Spin-3/2 Ising model on the spinel cation lattice, with J₁, J₂ and D

The infinite spinel cation lattice has sites (1,1,−3), (3,−1,−1) of type A and (0,0,0), (2,2,0), (2,0,2), (0,2,2) of type B, repeated with periods (4,4,0), (4,0,4) and (0,4,4), with metric R² = x² + y² + z². Each site has a doubled spin S = ±1 or ±3, and H = Σ J SᵢSⱼ + Σ D Sᵢ², counting each pair once, with couplings labelled by symmetry class.

class | R² | example | pairs per site
1 | 8 | (0,0,0) to (2,2,0), B–B | 2
2 | 11 | (−3,1,1) to (0,0,0), A–B | 4

Bound the ground-state energy per site, E₀, for (J₁, J₂, D) = (3, −1, −1) and (20, 14, 35).

With spatial averages Q = ⟨S²⟩ and C = ⟨SᵢSⱼ⟩, the energy per site is E = 2J₁C₁ + 4J₂C₂ + (1/3)DQ_A + (2/3)DQ_B. An inequality that holds in every state of a small cluster can be averaged over all the cluster's symmetry images. That makes it a linear constraint on these moments in any configuration, periodic or not. Below, a, b, c, … are the values on a cluster's sites, in order, and brackets give the classes of their pairs. Each step adds a constraint that the last optimum violates, and minimizes E again. The steps were picked from a wider search, with the final certificate known.

For (3, −1, −1), E = −(1/3)Q_A − (2/3)Q_B + 6C₁ − 4C₂. Term by term, E ≥ −99 at the moments (Q_A, Q_B, C₁, C₂) = (9, 9, −9, 9).
On the equilateral triangle a (0,0,0), b (2,2,0), c (2,0,2) [types BBB; all pairs in class 1], ⟨(a+b+c)²⟩ = 3Q_B + 6C₁ ≥ 1, as the sum is odd, so L₁ = −1 + 3Q_B + 6C₁ ≥ 0. It was −28 at the last optimum; now linear programming gives E ≥ −71 at (9, 9, −13/3, 9).
On the triangle a (0,0,0), b (−3,1,1), c (0,2,2) [types BAB; ac in class 1; ab, bc in 2], (a−b+c)² ≥ 1 gives L₂ = −1 + Q_A + 2Q_B + 2C₁ − 4C₂ ≥ 0. It was −56/3; now E ≥ −157/3 at (9, 9, −13/3, 13/3).
On the sites of L₂, −ab + ac − bc ≥ −9 in all 4³ states, so L₃ = 9 + C₁ − 2C₂ ≥ 0. It was −4; now E ≥ −133/3 at (9, 9, −13/3, 7/3).
On the regular tetrahedron a (0,0,0), b (2,2,0), c (2,0,2), d (0,2,2) [types BBBB; all pairs in class 1], ⟨(a+b+c+d)²⟩ = 4Q_B + 12C₁, so L₄ = Q_B + 3C₁ ≥ 0. It was −4; now E ≥ −39 at (9, 9, −3, 3).
The certificate is E + 39 = 2L₃ + (4/3)L₄ + (1/3)(9 − Q_A) + 2(9 − Q_B), in which no term is negative. From above, a search of periodic cells suggests S = −3 at (2,0,−6), (0,2,−6), (0,−2,−2), (3,−1,−1), (0,0,0), (−6,2,0), (2,2,0), (5,1,1); otherwise S = +3, with periods (4,0,4), (0,8,0), (−4,4,8) (18-site cell). Per cell SᵢSⱼ sums to −108 over 36 and 144 over 72 pairs, and the moments are (9, 9, −3, 2), so −39 ≤ E₀ ≤ −35. The gap, 2·2 = 4, comes from L₃ = 2. The search did not close it.
Relative to the ordering energy (a uniformly random configuration’s energy minus this one’s), −5 + 35 = 30, the gap went 213%, 120%, 58%, 31%, 13%, and dropping one constraint widens it to 40% (L₃) or 31% (L₄). The simpler choice of S = −3 where x + y + z ≡ 0 mod 8; otherwise S = +3 (6-site cell) has moments (9, 9, 0, 9/2), so the certificate's nonzero term is L₄ = 9, and it lies (4/3)·9 = 12 above the lower bound.

For (20, 14, 35), E = (35/3)Q_A + (70/3)Q_B + 40C₁ + 56C₂. With L₁ to L₄, E ≥ −1447/3 at (1, 1, −1/3, −9).
On (0,0,0), (−3,1,1) [types BA; in class 2], L₅ = ⟨(a+b)²⟩ = Q_A + Q_B + 2C₂ ≥ 0. It was −16; now E ≥ −309 at (9, 9, −3, −9).
On the sites of L₂, (a+b+c)² ≥ 1 gives L₆ = −1 + Q_A + 2Q_B + 2C₁ + 4C₂ ≥ 0. It was −16; now E ≥ −85 at (9, 9, −3, −5).
On the sites of L₂, ab + ac + bc ≥ −9 in all 4³ states, so L₇ = 9 + C₁ + 2C₂ ≥ 0. It was −4; now E ≥ −199/3 at (1, 9, −3, −3).
On the sites of L₂, (2a+3b+2c)² ≥ 1 gives L₈ = −1 + 9Q_A + 8Q_B + 8C₁ + 24C₂ ≥ 0. It was −16; now E ≥ −2299/39 at (61/13, 93/13, −31/13, −43/13).
On the tetrahedron a (3,−1,−1), b (0,0,0), c (2,2,0), d (2,0,2) [types ABBB], add these lines, whose means follow the arrows:
  5a² → 5Q_A
  3(b² + c² + d²) → 9Q_B
  6(bc + bd + cd) → 18C₁
  8(ab + ac + ad) → 24C₂
Over 4⁴ states the least sum is 0, so L₉ = 5Q_A + 9Q_B + 18C₁ + 24C₂ ≥ 0. It was −448/13; now E ≥ 1/3 at (9, 1, 1, −3).
The certificate is E − 1/3 = 2L₆ + 2L₉ + (1/3)(9 − Q_A) + (4/3)(−1 + Q_B). Take S = −3 on type A and S = +1 on type B. Per cell SᵢSⱼ sums to 12 over 12 and −72 over 24 pairs, which matches the optimum, so E₀ = 1/3.
Relative to the ordering energy, 175 − 1/3 = 524/3, the gap went 276%, 177%, 49%, 38%, 34%, 0, and dropping one constraint reopens it to 2.7% (L₆) or 34% (L₉). For general couplings the multipliers are 3J₂ − 2J₁ on L₆, (J₁ − J₂)/3 on L₉, (4J₂ − J₁ − D)/3 on (9 − Q_A) and (3J₁ − 9J₂ + 2D)/3 on (−1 + Q_B). Varying J₂ alone, the proof holds for 55/4 ≤ J₂ ≤ 130/9. Above 130/9 the structure is beaten by S = −3 where x + y − z ≡ 4 mod 8; S = +3 for 3, 5; otherwise S = −1 (6-site cell), with moments (9, 3, 2, −9/2).

The searches whose results were kept took 0.1 s, with candidate clusters and inequalities already listed.